Two-electron density-matrix bounds for 1,2,5-thiadiazole (C₂H₂N₂S), (10e, 10o)

The model geometry is planar C2v, with these bond lengths in Å: C1–C2 1.41; C1–N2, C2–N1 1.31; each N–S 1.62; C1–H1, C2–H2 1.07. Angles: N2–C1–C2 113°, H1–C1–C2 127°. H is the Coulomb Hamiltonian of 10 electrons in the 10 natural orbitals of a ¹A₁ CASSCF/cc-pVDZ solution, with 17 inner orbitals (9 a₁, 2 b₁, 6 b₂) kept full. This finite model is defined by its integrals in double precision, and its lower bounds say nothing about the continuum.

Orbitals (C2v labels; main atomic weights):
1 (a₁): σ(C1–C2); C 2p 71%, C 2s 18%
2 (a₁): σ(N–S); S 3p 47%, N 2p 36%
3 (b₂): σ(N–S); N 2p 66%, S 3p 27%
4 (b₁): π(C–C, C–N); C 2p 76%, N 2p 22%
5 (a₂): π(C–N); N 2p 77%, C 2p 22%
6 (b₁): π*(C–N, N–S); N 2p 61%, C 2p 24%
7 (a₂): π*(C–C, C–N); C 2p 78%, N 2p 22%
8 (a₁): σ*(N–S); N 2p 39%, S 3p 33%
9 (b₂): σ*(N–S); S 3p 54%, N 2p 24%
10 (b₂): σ*(C1–C2); C 2p 54%, C 2s 40%

The determinant Φ with occupations |2222200000⟩ lies at −583.2969 hartree. E is H's lowest singlet eigenvalue, in millihartree (mEh) from there, and −E will be called the correlation energy. How closely does each positivity condition bound E, and what does it forbid?

Energy bounds are rounded outwards (lower ones down, upper ones up). The gaps and percentages that follow come from the printed numbers, and are rounded down where marked ≥.

⟨H⟩ is linear in the one- and two-electron density matrices (the moments), so its minimum under conditions that every state obeys is a lower bound, here certified in interval arithmetic. The minimizing moments are called the optimum. With annihilators a, occupations n = a†a and their total N, ⟨B†B⟩ ≥ 0 for any linear combination B of monomials aa (D), a†a† (Q) or a†a (G). For aaa (T1) or a†aa (T2), the three-electron terms cancel in ⟨B†B + BB†⟩ ≥ 0. The moments are spin-invariant, and obey the sum rules ⟨X(N − 10)⟩ = ⟨XS_z⟩ = 0 for X = 1 or a†a. So the 10 electrons form 15 singlet and 30 triplet pairs, as do the 10 holes. The 719 distinct moments fill blocks of these sizes.
operators | A₁ | A₂ | B₁ | B₂
D, Q, spin 0 | 18 | 12 | 12 | 13
D, Q, spin 1 | 8 | 12 | 12 | 13
G, spin 0 | 26 | 24 | 24 | 26
G, spin 1 | 26 | 24 | 24 | 26
T1, spin 1/2 | 83 | 82 | 82 | 83
T1, spin 3/2 | 28 | 32 | 32 | 28
T2, spin 1/2 | 252 | 248 | 248 | 252
T2, spin 3/2 | 111 | 114 | 114 | 111

H couples Φ by V = 116 mEh to a function with occupations |2222020000⟩ that lies Δ = 637 above it, so those two alone reach about Δ/2 − √(V² + Δ²/4) = −20. Full CI (4,936 ¹A₁ functions) gives a state Ψ with the leading weights |2222200000⟩ 0.898, |2222020000⟩ 0.024, |2221111000⟩ 0.022, |2212110100⟩ 0.0080, |2220202000⟩ 0.0067, |2112200110⟩ 0.0061 and occupations 1.983, 1.980, 1.971, 1.948, 1.907, 0.095, 0.051, 0.029, 0.019, 0.017. Ψ proves E ≤ −130.824 and is numerically exact, so a lower bound's gap to that is its own slack. Among cheaper upper bounds, CISD (98 functions) gives −121.8, CISDT (522 functions) gives −122.9 and CISDTQ (1,694 functions) gives −130.56.

In the ladder, Pauli caps each spin orbital at one electron. An eigenvalue is the least value of a condition's mean square over B with coefficients of norm 1, and the last column has those below −10⁻⁵ of the next two conditions, at each optimum.
conditions | E ≥ | gap | gap over −E | seconds | eigenvalues
D | −5751 | 5620.176 | 4296% | 0.6 | Q −3.8, G −19
D+Pauli | −4645 | 4514.176 | 3451% | 0.5 | Q −1.0, G −6.4
DQ | −2000 | 1869.176 | 1429% | 0.7 | G −4.0, T1 −0.50
DG | −153.2 | 22.376 | 17% | 1.1 | Q −0.043, T1 −0.042
DQG | −150.09 | 19.266 | 15% | 1.1 | T1 −0.0097, T2 −0.017
DQG+T1 | −138.05 | 7.226 | 5.5% | 2.9 | T2 −0.0061
DQG+T2 | −131.777 | 0.953 | 0.73% | 19 | –
DQG+T1+T2 | −131.777 | 0.953 | 0.73% | 22 | –

D alone lets orbital 1 [σ(C1–C2)] hold 4.76 electrons, and Pauli closes 20% of the D gap.

The D+Pauli optimum violates Q, for example on orbital 3 [σ(N–S)]. For B = a†₃↑a†₃↓, B†B = (1−n₃↑)(1−n₃↓) = 1 − n₃↑ − n₃↓ + n₃↑n₃↓ has the mean 0.006 in Ψ, but −0.956 in that optimum. In all, Q closes 59% of the D+Pauli gap. Imposing this inequality alone gives E ≥ −4572, or 2.8% of the gain from Q.

The DQ optimum violates G, for example on orbitals 1 [σ(C1–C2)] and 9 [σ*(N–S)]. For B = a†₁↑a₉↓, B†B = (1−n₁↑)n₉↓ = n₉↓ − n₁↑n₉↓ has the rounded mean 0.000 in Ψ, but −0.816 in that optimum. In all, G closes 99% of the DQ gap. Imposing this inequality alone gives E ≥ −1992, or 0.4% of the gain from G. All of G on these 2 orbitals gives E ≥ −1990, or 0.5% of that gain.

The DG optimum violates Q, for example on orbitals 1 [σ(C1–C2)], 5 [π(C–N)] and 6 [π*(C–N, N–S)]. Take B₁ = a†₆↑a†₆↓, B₂ = a†₅↑a†₅↓ and B₃ = a†₁↑a†₁↓.
rounded mean of | Ψ | DG
B₁†B₁ = (1−n₆↑)(1−n₆↓) = 1 − n₆↑ − n₆↓ + n₆↑n₆↓ | 0.934 | 0.937
B₂†B₂ = (1−n₅↑)(1−n₅↓) = 1 − n₅↑ − n₅↓ + n₅↑n₅↓ | 0.028 | 0.026
B₃†B₃ = (1−n₁↑)(1−n₁↓) = 1 − n₁↑ − n₁↓ + n₁↑n₁↓ | 0.004 | 0.005
B₁†B₂ = a₆↓a₆↑a†₅↑a†₅↓ = a†₅↑a†₅↓a₆↓a₆↑ | −0.154 | −0.153
B₁†B₃ = a₆↓a₆↑a†₁↑a†₁↓ = a†₁↑a†₁↓a₆↓a₆↑ | −0.007 | −0.056
B₂†B₃ = a₅↓a₅↑a†₁↑a†₁↓ = a†₁↑a†₁↓a₅↓a₅↑ | 0.002 | −0.008
For B = B₁ + 3B₂ + 3B₃, the last column gives ⟨B†B⟩ = 0.937 + 9×0.026 + 9×0.005 − 6×0.153 − 6×0.056 − 18×0.008 = −0.182, against 0.292 in Ψ. In all, Q closes 14% of the DG gap. Imposing this 3×3 block alone gains next to nothing. All of Q on these 3 orbitals gains next to nothing.

The DQG optimum violates T1, for example on orbitals 4 [π(C–C, C–N)], 5 [π(C–N)] and 7 [π*(C–C, C–N)]. Take B₁ = a₇↑a₅↓a₅↑ and B₂ = a₇↑a₄↓a₄↑ (braces are anticommutators).
rounded mean of | Ψ | DQG
{B₁†, B₁} = n₅↑n₅↓n₇↑ + (1−n₅↑)(1−n₅↓)(1−n₇↑) = 1 − n₅↑ − n₅↓ − n₇↑ + n₅↑n₅↓ + n₅↑n₇↑ + n₅↓n₇↑ | 0.0350 | 0.0228
{B₂†, B₂} = n₄↑n₄↓n₇↑ + (1−n₄↑)(1−n₄↓)(1−n₇↑) | 0.0065 | 0.0046
{B₁†, B₂} = [n₇↑ + (1−n₇↑)]a†₅↑a†₅↓a₄↓a₄↑ = a†₅↑a†₅↓a₄↓a₄↑ | 0.0131 | 0.0146
In the last column the cross term's size exceeds the Cauchy–Schwarz limit √(0.0228×0.0046) = 0.0102. For B = B₁ − 2B₂, ⟨B†B + BB†⟩ = 0.0228 + 4×0.0046 − 4×0.0146 = −0.0172, against 0.0086 in Ψ. In all, T1 closes 62% of the DQG gap. Imposing this 2×2 block alone gives E ≥ −150.04, or 0.4% of the gain from T1. All of T1 on these 3 orbitals gives E ≥ −150.01, or 0.7% of that gain.

The DQG optimum violates T2, for example on orbitals 4 [π(C–C, C–N)], 6 [π*(C–N, N–S)] and 7 [π*(C–C, C–N)]. Take B₁ = a†₇↓a₆↑a₄↑ and B₂ = a†₆↓a₇↑a₄↑.
rounded mean of | Ψ | DQG
{B₁†, B₁} = n₄↑n₆↑(1−n₇↓) + (1−n₄↑)(1−n₆↑)n₇↓ = n₇↓ + n₄↑n₆↑ − n₄↑n₇↓ − n₆↑n₇↓ | 0.038 | 0.029
{B₂†, B₂} = n₄↑(1−n₆↓)n₇↑ + (1−n₄↑)n₆↓(1−n₇↑) | 0.007 | 0.003
{B₁†, B₂} = −[n₄↑ + (1−n₄↑)]a†₆↑a†₆↓a₇↓a₇↑ = −a†₆↑a†₆↓a₇↓a₇↑ | −0.012 | −0.015
In the last column the cross term's size exceeds the Cauchy–Schwarz limit √(0.029×0.003) = 0.009. For B = B₁ + 2B₂, ⟨B†B + BB†⟩ = 0.029 + 4×0.003 − 4×0.015 = −0.019, against 0.018 in Ψ. In all, T2 closes 95% of the DQG gap. Imposing this 2×2 block alone gives E ≥ −150.01, or 0.4% of the gain from T2. All of T2 on these 3 orbitals gives E ≥ −149.93, or 0.9% of that gain.

The DQG+T1 optimum violates T2, for example on orbitals 1 [σ(C1–C2)], 2, 3 [σ(N–S)], 5 [π(C–N)], 6 [π*(C–N, N–S)] and 8, 9 [σ*(N–S)]. Take B₁ = a†₆↓a₈↑a₅↑, B₂ = a†₈↓a₉↑a₂↑, B₃ = a†₈↓a₉↑a₁↑ and B₄ = a†₈↓a₈↑a₃↑, with {B₁†, B₂} = {B₁†, B₃} = 0.
rounded mean of | Ψ | DQG+T1
{B₁†, B₁} = n₅↑(1−n₆↓)n₈↑ + (1−n₅↑)n₆↓(1−n₈↑) = n₆↓ − n₅↑n₆↓ + n₅↑n₈↑ − n₆↓n₈↑ | 0.04243 | 0.04409
{B₂†, B₂} = n₂↑(1−n₈↓)n₉↑ + (1−n₂↑)n₈↓(1−n₉↑) | 0.00621 | 0.00774
{B₃†, B₃} = n₁↑(1−n₈↓)n₉↑ + (1−n₁↑)n₈↓(1−n₉↑) | 0.00571 | 0.00735
{B₄†, B₄} = n₃↑n₈↑(1−n₈↓) + (1−n₃↑)(1−n₈↑)n₈↓ | 0.00476 | 0.00351
{B₁†, B₄} = −[n₈↑ + (1−n₈↑)]a†₅↑a†₈↓a₆↓a₃↑ = −a†₅↑a†₈↓a₆↓a₃↑ | 0.00380 | 0.00480
{B₂†, B₃} = [(1−n₈↓)n₉↑ − n₈↓(1−n₉↑)]a†₂↑a₁↑ = −(n₈↓ − n₉↑)a†₂↑a₁↑ | −0.00012 | −0.00051
{B₂†, B₄} = [(1−n₈↓) + n₈↓]a†₂↑a†₉↑a₈↑a₃↑ = a†₂↑a†₉↑a₈↑a₃↑ | 0.00475 | 0.00479
{B₃†, B₄} = [(1−n₈↓) + n₈↓]a†₁↑a†₉↑a₈↑a₃↑ = a†₁↑a†₉↑a₈↑a₃↑ | 0.00113 | 0.00114
For B = B₁ + 4B₂ + B₃ − 7B₄, the last column gives ⟨B†B + BB†⟩ = 0.04409 + 16×0.00774 + 0.00735 + 49×0.00351 − 14×0.00480 − 8×0.00051 − 56×0.00479 − 14×0.00114 = −0.00821, against 0.04476 in Ψ. In all, T2 closes 87% of the DQG+T1 gap. Imposing this 4×4 block alone gains next to nothing. All of T2 on these 7 orbitals gives E ≥ −137.80, or 4.0% of the gain from T2.

The optima's moments, here and above, are uncertified. In this selection, n with no arrow counts both spins, and S is an orbital's spin.
rounded mean of | Ψ | DQG+T1+T2 | DQG+T1 | DQG | DQ
n₁ | 1.983 | 1.983 | 1.981 | 1.978 | 1.000
n₂ | 1.980 | 1.980 | 1.978 | 1.975 | 1.000
n₃ | 1.971 | 1.970 | 1.967 | 1.968 | 1.000
n₄ | 1.948 | 1.947 | 1.943 | 1.939 | 1.000
n₅ | 1.907 | 1.906 | 1.906 | 1.901 | 1.000
n₆ | 0.095 | 0.096 | 0.101 | 0.100 | 1.000
n₇ | 0.051 | 0.052 | 0.054 | 0.060 | 1.000
n₈ | 0.029 | 0.030 | 0.033 | 0.032 | 1.000
n₉ | 0.019 | 0.019 | 0.020 | 0.024 | 1.000
n₁₀ | 0.017 | 0.018 | 0.018 | 0.022 | 1.000
a†₆↑a†₆↓a₅↓a₅↑ | −0.154 | −0.153 | −0.153 | −0.149 | −0.463
a†₇↑a†₇↓a₄↓a₄↑ | −0.085 | −0.085 | −0.096 | −0.091 | −0.040
a†₁₀↑a†₁₀↓a₁↓a₁↑ | −0.063 | −0.063 | −0.064 | −0.071 | 0.002
S₆·S₇ | −0.013 | −0.013 | −0.010 | −0.011 | 0.112
S₄·S₅ | −0.013 | −0.013 | −0.010 | −0.010 | 0.256

So −131.777 ≤ E ≤ −130.824. CISD provably holds at least 121.8/150.09 ≥ 81.1% of the correlation energy by DQG, and 121.8/131.777 ≥ 92.4% by DQG+T1+T2.